Bound states of a waveguide link with two leads

· · A · · ·
↑ · B · C ·
D E F G H I
· · J · K ·
L M N · · ·
· ↓ · · · ·

The lettered columns are 1, 2, 2, 2, 1 and 1 wide, and the rows, from the top, 1, 1, 2, 1 and 1 high. Each arrow continues its row or column to infinity. With hard walls, bound the eigenvalues λₙ of −∇² below the continuum.

Bounds are rounded outwards (lower ones down, upper ones up). Gaps and binding energies come from the printed numbers.

The leads are 1 and 2 wide, so the continuum's edge is π²/4 = 2.467401. Hersch's method gives each shared border its own number p, and adds p∫ψ² over that border to the energy on one side and −p∫ψ² on the other, which changes nothing in total. Each piece then separates into intervals with these Robin coefficients at their ends (∞ at walls), and λ₁ is at least the lowest piece's level. The table gives each interval's two coefficients and its ground state, with rounded constants and coordinates measured within the piece, and adds up the exact levels, each rounded down.

piece | x ends: ground state | y ends: ground state | level ≥
A | (∞, ∞): sin(πx/2) | (−1.3, ∞): sinh(0.978(1−y)) | 2.467 − 0.956 = 1.511
B | (∞, ∞): sin(πx/2) | (−1, 1.3): sinh(0.956(1−y) + 0.94) | 2.467 − 0.914 = 1.553
C | (∞, ∞): sin(πx) | (−2.9, ∞): sinh(2.88(1−y)) | 9.869 − 8.306 = 1.563
D | (∞, −1.1): sinh(0.553x) | (∞, 2.9): sin(1.35y) | −0.307 + 1.829 = 1.522
E | (1.1, −1): sinh(0.998x + 1.5) | (∞, ∞): sin(πy/2) | −0.997 + 2.467 = 1.470
F | (1, 0.9): cos(0.844x − 0.87) | (1, 1): cos(0.860y − 0.86) | 0.711 + 0.740 = 1.451
G | (−0.9, 0.5): cosh(0.914(2−x) + 0.61) | (∞, ∞): sin(πy/2) | −0.835 + 2.467 = 1.632
H | (−0.5, 1.3): sin(0.344(1−x) + 0.26) | (2.9, 2.9): sin(1.18y + 0.39) | 0.118 + 1.400 = 1.518
I | (−1.3, ∞): sinh(0.978(1−x)) | (∞, ∞): sin(πy/2) | −0.956 + 2.467 = 1.511
J | (∞, ∞): sin(πx/2) | (1, −1): exp(y) | 2.467 − 1.000 = 1.467
K | (∞, ∞): sin(πx) | (∞, −2.9): sinh(2.88y) | 9.869 − 8.306 = 1.563
L | (∞, −2.9): sinh(2.88x) | (∞, ∞): sin(πy) | −8.306 + 9.869 = 1.563
M | (2.9, −1.6): sinh(1.60x + 0.62) | (0.99, ∞): sin(2.03(1−y)) | −2.556 + 4.102 = 1.546
N | (1.6, ∞): sin(1.24(2−x)) | (∞, −1): y | 1.539

The lead at D, with p = −2.9, has π² − 2.9² ≥ 1.459 and the lead at M, with p = −0.99, has π²/4 − 0.99² ≥ 1.487. So λ₁ ≥ 1.451.

Cutting off a lead 1.5 widths down with a Robin wall of coefficient κ leaves a tail that costs at least its threshold minus κ². So λₙ is at least the smaller of that and the cut region's n-th level, which finite elements bound by Lehmann–Goerisch. The same functions, with tails that decay at the rate κ, give upper bounds. Binding is the edge minus the upper bound.

n | widest lead's κ | lower | upper | binding/edge | gap/binding
1 | 0.9095 | 1.63981 | 1.63985 | 33.5% | 0.0048%

Neumann cuts at the arrows' tails (Robin ones in narrower leads) leave level 2 at or above 2.633, so exactly one level lies below the edge. The maps give the trial probabilities in percent (uncertified).

n = 1, with under 1% in the leads:
 ·  · <1  ·  ·  ·
 ·  ·  7  · <1  ·
<1  8 68  9 <1 <1
 ·  ·  7  · <1  ·
<1 <1  1  ·  ·  ·